Exactly solvable pieces for the spin-1 Heisenberg model on a modulated hyperkagome lattice, J = (1/4, 1/4, −1, 2/3)

Spins 1 sit on an infinite hyperkagome lattice with a periodic pattern of couplings. Its 3D cell has six sites (A1 to A3, B1 to B3), and B3(0,1,0) is B3 shifted by (0,1,0) cells. Each cell's twelve bonds form four classes of equivalent bonds:
class 1, J₁ = 1/4: A1–B3(0,1,0), A2–B2, A3–B1 (making dimers)
class 2, J₂ = 1/4: A1–B2(0,0,−1), A2–B1(−1,0,0), A3–B3 (making dimers)
class 3, J₃ = −1: B1–B2(1,0,0), B1–B3, B2–B3(0,1,1) (making chains)
class 4, J₄ = 2/3: A1–A2, A1–A3, A2–A3 (making triangles)
At these couplings classes 1 and 2 are also equivalent to each other, but only symmetries that keep each class are used.
H = Σ J Sᵢ·Sⱼ counts each bond once, with ħ = 1. Bound the ground-state energy per site, e.

Decimal bounds are rounded outwards (lower ones down, upper ones up). Gaps and percentages come from the printed numbers.

Let cₖ be the mean of ⟨S·S⟩ over class k. The classes have 1/2, 1/2, 1/2 and 1/2 bonds per site, so e = (1/8)c₁ + (1/8)c₂ − (1/2)c₃ + (1/3)c₄. An operator inequality on a small piece, averaged over its symmetry copies, constrains c₁, c₂, c₃ and c₄ in any state. Minimizing e under such constraints gives a lower bound. A piece's sites are numbered as listed, and a sum of spins shares its letter with its quantum number.

Single bonds allow −2 ≤ c₁, c₂, c₃, c₄ ≤ 1, so e ≥ −5/3, with the optimum c = (−2, −2, 1, −2).

Stars.
(a) On the three-arm star {A1, A2, A3, B2(0,0,−1)}, K = S₂+S₃+S₄ and T = S₁+K give S₁·K = (1/2)T(T+1) − (1/2)K(K+1) − 1, with minimum −4 at (K, T) = (3, 2) (next −3 at (2, 1), then −2 at (1, 0)). Its bonds 1–4 (class 2) and 1–2, 1–3 (class 4) give c₂ + 2c₄ ≥ −4, which the last optimum's −6 violates.
(b) The three-arm star {A1, A2, A3, B3(0,1,0)} has the levels of (a). Its bonds 1–4 (class 1) and 1–2, 1–3 (class 4) give c₁ + 2c₄ ≥ −4, which the last optimum's −6 violates.
(c) On the four-arm star {A1, A2, A3, B2(0,0,−1), B3(0,1,0)}, K = S₂+S₃+S₄+S₅ and T = S₁+K give S₁·K = (1/2)T(T+1) − (1/2)K(K+1) − 1, with minimum −5 at (K, T) = (4, 3) (next −4 at (3, 2), then −3 at (2, 1)). Its bonds 1–5 (class 1), 1–4 (class 2) and 1–2, 1–3 (class 4) give c₁ + c₂ + 2c₄ ≥ −5, which the last optimum's −8 violates.
By c₃ ≤ 1, (a), (b) and (c), e = (1/2)(−c₃) + (1/24)(c₂ + 2c₄) + (1/24)(c₁ + 2c₄) + (1/12)(c₁ + c₂ + 2c₄) ≥ −1/2 − 1/6 − 1/6 − 5/12 = −5/4, now at c = (−1, −1, 1, −3/2).

Simplices.
(d) On the triangle {A1, A2, A3}, T = S₁+S₂+S₃ gives S₁·S₂ + S₁·S₃ + S₂·S₃ = (1/2)T(T+1) − 3, with minimum −3 at T = 0 (next −2 at 1, then 0 at 2). Its three bonds of class 4 give 3c₄ ≥ −3, which the last optimum's −9/2 violates.
By c₃ ≤ 1, (c) and (d), e = (1/2)(−c₃) + (1/8)(c₁ + c₂ + 2c₄) + (1/36)(3c₄) ≥ −1/2 − 5/8 − 1/12 = −29/24, now at c = (−2, −1, 1, −1).

Pieces with weighted inner bonds.
(e) On the 5-site piece {A1, B2(0,0,−1), B3(0,1,0), A2, A3}, K = S₄+S₅, L = S₂+S₃+K and T = S₁+L give S₁·L + S₄·S₅ = (1/2)T(T+1) − (1/2)L(L+1) + (1/2)K(K+1) − 3, with minimum −5 at (K, L, T) = (0, 2, 1) and (1, 3, 2) (next −4). Its bonds 1–3 (class 1), 1–2 (class 2) and 1–4, 1–5, 4–5 (class 4) give c₁ + c₂ + 3c₄ ≥ −5, which the last optimum's −6 violates.
(f) On the 5-site piece {A1, B2(0,0,−1), B3(0,1,0), A2, A3}, K = S₄+S₅, L = S₂+S₃+K and T = S₁+L give 2S₁·L + S₄·S₅ = T(T+1) − L(L+1) + (1/2)K(K+1) − 4, with minimum −9 at (K, L, T) = (1, 3, 2) and (2, 4, 3) (next −8 at (0, 2, 1)). Its bonds 1–3 (class 1), 1–2 (class 2) and 1–4, 1–5, 4–5 (class 4), counted with their weights, give 2c₁ + 2c₂ + 5c₄ ≥ −9, which the last optimum's −11 violates.
By c₃ ≤ 1, (e) and (f), e = (1/2)(−c₃) + (1/24)(c₁ + c₂ + 3c₄) + (1/24)(2c₁ + 2c₂ + 5c₄) ≥ −1/2 − 5/24 − 3/8 = −13/12, now at c = (−1, −1, 1, −1).

Trial states give upper bounds.
Point the spins in a plane, with A1 at 0°, A2 at 120°, A3 at 240°, B1 at 60°, B2 at 300°, B3 at 60°, and turn them by 120°, 120° and 120° per cell along the three axes. Then c₁ = cos 180°, c₂ = cos 180°, c₃ = cos 0° and c₄ = cos 120°, so e ≤ −11/12 < −0.9166.
Put A3 and B2 down and A1, A2, B1 and B3 up, reversing with each step along the first or second axis. Then 3 of 3, 3 of 3, 0 of 3 and 2 of 3 bonds are antiparallel, so c = (−1, −1, 1, −1/3) and e ≤ −31/36 < −0.8611.
On each antiparallel bond, with i up and j down, now apply exp(−2iθ SˣᵢSʸⱼ), and write s = sin θ, u = cos θ. These gates commute, and a partner of spin S shortens a site's mean spin by u^(2S). Summing 2S over a site's partners gives m = 6 (A1, A2), 8 (A3) and 4 (B1, B2, B3). With g = uᵐ⁻¹, a gated bond's ⟨S·S⟩ is multiplied by gᵢgⱼ + s(gᵢ + gⱼ), and any other's by u^(2S) for each partner that its ends don't share:
  c₁ = −(2/3)u⁸ − (1/3)u¹⁰ − su³ − (2/3)su⁵ − (1/3)su⁷
  c₂ = −(2/3)u⁸ − (1/3)u¹⁰ − su³ − (2/3)su⁵ − (1/3)su⁷
  c₃ = u⁴
  c₄ = (1/3)u⁸ − (2/3)u¹² − (2/3)su⁵ − (2/3)su⁷
At s = 0.14, c ≈ (−1.1861, −1.1861, 0.9612, −0.4600) and e ≤ −0.9304.
Or isolate the triangle {A1, A2, A3} and the two-arm star {B1, B3, B2(1,0,0)}, repeated in every cell. Rotation-averaged ground states make all other bonds vanish. On {A1, A2, A3}, T = S₁+S₂+S₃ gives (2/3)(S₁·S₂ + S₁·S₃ + S₂·S₃) = (1/3)T(T+1) − 2, with minimum −2 at T = 0. On {B1, B3, B2(1,0,0)}, K = S₂+S₃ and T = S₁+K give −S₁·K = −(1/2)T(T+1) + (1/2)K(K+1) + 1, with minimum −2 at (K, T) = (2, 3). So e ≤ (−2 − 2)/6 = −2/3 < −0.6666.

Each row keeps the pieces above it, except in the last column. Gaps run from the exact fractions above to the −0.9304 of the gated state, relative to its magnitude.
pieces added | inequalities kept for these pieces (the strongest for each left side) | e ≥ | gap | e ≥ from these and single bonds
single bonds | 8 | −1.6667 | 79% | −1.6667
stars | 15 | −1.2500 | 34% | −1.2500
simplices | 2 | −1.2084 | 30% | −1.3334
pieces with weighted inner bonds | 68 | −1.0834 | 16% | −1.0834
The last column also rests on:
  for simplices, e = (1/8)c₁ + (1/8)c₂ + (1/2)(−c₃) + (1/9)(3c₄) ≥ −1/4 − 1/4 − 1/2 − 1/3 = −4/3
Of the inequalities kept in all rows together, 79 aren't printed above, as no bound in the table needs them.

So −1.0834 ≤ e ≤ −0.9304. The gated state leaves slack 0.0388 in c₃ ≤ 1, 1.2478 in (e) and 1.9556 in (f). Multiplied by 1/2, 1/24 and 1/24, that is 13%, 34% and 53% of the gap of 0.1530. With e ≤ −0.9304, the inequalities above force c₃ ≥ 0.694; −1.000 ≤ c₄ ≤ 0.209.

Varying J₁ alone also uses:
  2c₂ + 5c₄ ≥ −7, from weights 2 (1–2, 1–3, 1–4) and 1 (3–4) on the tailed triangle {A1, B2(0,0,−1), A2, A3}
  2c₁ + 5c₄ ≥ −7, from weights 2 (1–2, 1–3, 1–4) and 1 (3–4) on the tailed triangle {A1, B3(0,1,0), A2, A3}
The bound is then a broken line:
J₁ | optimal c | e ≥
0 to 4/15 | (−1, −1, 1, −1) | −23/24 − (1/2)J₁
4/15 to 2 | (−2, −1, 1, −3/5) | −33/40 − J₁